Effective mass along ∇z from the ground state's density, in a tetragonal lattice with space group P4̄m2

In the infinite continuum, H = −∇² + (∇²√ρ)/√ρ has ground state √ρ, where

ρ = 1 + 0.15 C₁ − 0.25 C₂ − 0.35 C₃
C₁ = cos x + cos y
C₂ = cos z
C₃ = cos x sin z − cos y sin z

The coordinates are the phases of the reciprocal basis vectors, in which ∇² = ∂x² + ∂y² + 1.5∂z². For small k along ∇z the lowest band is φ|k|². Bound φ = m/m*, which is also a mean-field condensate's superfluid fraction at this density.

Bounds are rounded outwards (lower ones down, upper ones up). Percentages come from the printed numbers.

For periodic u, the state √ρ exp(iκ(z + u)) has energy κ²J, where J = ⟨ρ|∇(z + u)|²⟩ is a mean over the cell. The best u is exact to order κ², so φ = min J/1.5. Subdividing the cell proves 0.25 ≤ ρ ≤ 1.75, so φ ≥ 0.25. By Cauchy–Schwarz, any conserved current also gives a lower bound. A uniform one gives φ ≥ 1/⟨1/ρ⟩ ≥ 0.86, and straight streamlines (Leggett) the mean of each line's harmonic mean, φ ≥ 0.89. At fixed z, ρ averages to 1 − 0.25 cos z, so the best u(z) gives the harmonic mean of that, φ ≤ 0.969.

Any u has a residual r = ∇·ρ∇(z + u), and correcting it would lower J by exactly ⟨r (−∇·ρ∇)⁻¹ r⟩. Replacing ρ there by its extremes puts the minimum between J − R/0.25 and J − R/1.75, where R = ⟨r (−∇²)⁻¹ r⟩. These nine waves are needed, with −∇²f = tf:

wave | t | mean square
f₁ = sin z | 1.5 | 1/2
f₂ = cos x cos z − cos y cos z | 2.5 | 1/2
f₃ = cos x − cos y | 1 | 1
f₄ = cos x sin z + cos y sin z | 2.5 | 1/2
f₅ = cos 2x cos z − cos 2y cos z | 5.5 | 1/2
f₆ = sin 2z | 6 | 1/2
f₇ = cos x cos 2z − cos y cos 2z | 7 | 1/2
f₈ = cos x cos y sin 2z | 8 | 1/8
f₉ = cos 2x sin 2z + cos 2y sin 2z | 10 | 1/2

∇z·∇C₁ = 0, ∇z·∇C₂ = −1.5 f₁ and ∇z·∇C₃ = 1.5 f₂. So u = 0 has r = 0.375 f₁ − 0.525 f₂ and R = 0.375²×(1/2)/1.5 + 0.525²×(1/2)/2.5 ≈ 0.1020, giving 0.728 ≤ φ ≤ 0.962, which gains nothing from below. Next vary u in f₁ and f₂.

−∇·(C₁∇f₁) = (3/2) f₄
−∇·(C₂∇f₁) = (3/2) f₆
−∇·(C₃∇f₁) = −(3/2) f₇
−∇·(C₁∇f₂) = (7/4) f₅
−∇·(C₂∇f₂) = (1/2) f₃ + 2 f₇
−∇·(C₃∇f₂) = (3/2) f₆ − 4 f₈ + (5/4) f₉

With coefficients c₁ and c₂, J = 1.5 − 0.375 c₁ + 0.525 c₂ + 0.75 c₁² + 1.25 c₂². Near its minimum, u = 0.25 f₁ − 0.21 f₂ has J ≈ 1.3980 and
r = −0.02625 f₃ − 0.05625 f₄ + 0.055125 f₅ − 0.0165 f₆ − 0.23625 f₇ + 0.294 f₈ − 0.091875 f₉.
Then R ≈ 0.00738 (its largest parts being 54% from f₇, 18% from f₈ and 9.3% from f₃), so 0.912 ≤ φ ≤ 0.930. The best u has the symmetry of ∇z·∇ρ, and all such waves up to a cutoff give:

symmetrized waves in u | J/1.5 ≤ | φ ≥ | φ ≤ | width/(1 − φ) | time
4 with t ≤ 2.5 | 0.932 | 0.914 | 0.929 | 20% | 0.8 ms
9 with t ≤ 5.5 | 0.931 | 0.915 | 0.929 | 19% | 0.7 ms
20 with t ≤ 10 | 0.9266 | 0.9249 | 0.9264 | 2.0% | 0.8 ms
44 with t ≤ 17.5 | 0.92619 | 0.92579 | 0.92613 | 0.46% | 1 ms
97 with t ≤ 31.5 | 0.926070 | 0.926029 | 0.926065 | 0.049% | 2 ms
214 with t ≤ 55.5 | 0.9260573 | 0.9260539 | 0.9260569 | 0.0041% | 5 ms
482 with t ≤ 98.5 | 0.92605616 | 0.92605607 | 0.92605615 | 0.00011% | 12 ms

So 1.07984812 ≤ m*/m ≤ 1.07984823. Second order in ρ − 1 gives 1 − 0.1020/1.5, which is provably too high, by about 8.0% of 1 − φ. Along ∇x, φ lies in [0.9751, 0.9752], so that direction is lighter.

Changing the modulation gives:

ρ | second order | certified φ
1 + 0.075 C₁ − 0.125 C₂ − 0.175 C₃ | 0.9830 | [0.9826, 0.9827]
1 − 0.25 C₂ − 0.35 C₃ | 0.9320 | [0.9268, 0.9269]
1 + 0.15 C₁ − 0.35 C₃ | 0.9633 | [0.9608, 0.9609]
1 + 0.15 C₁ − 0.25 C₂ | 0.9688 | [0.9677, 0.9678]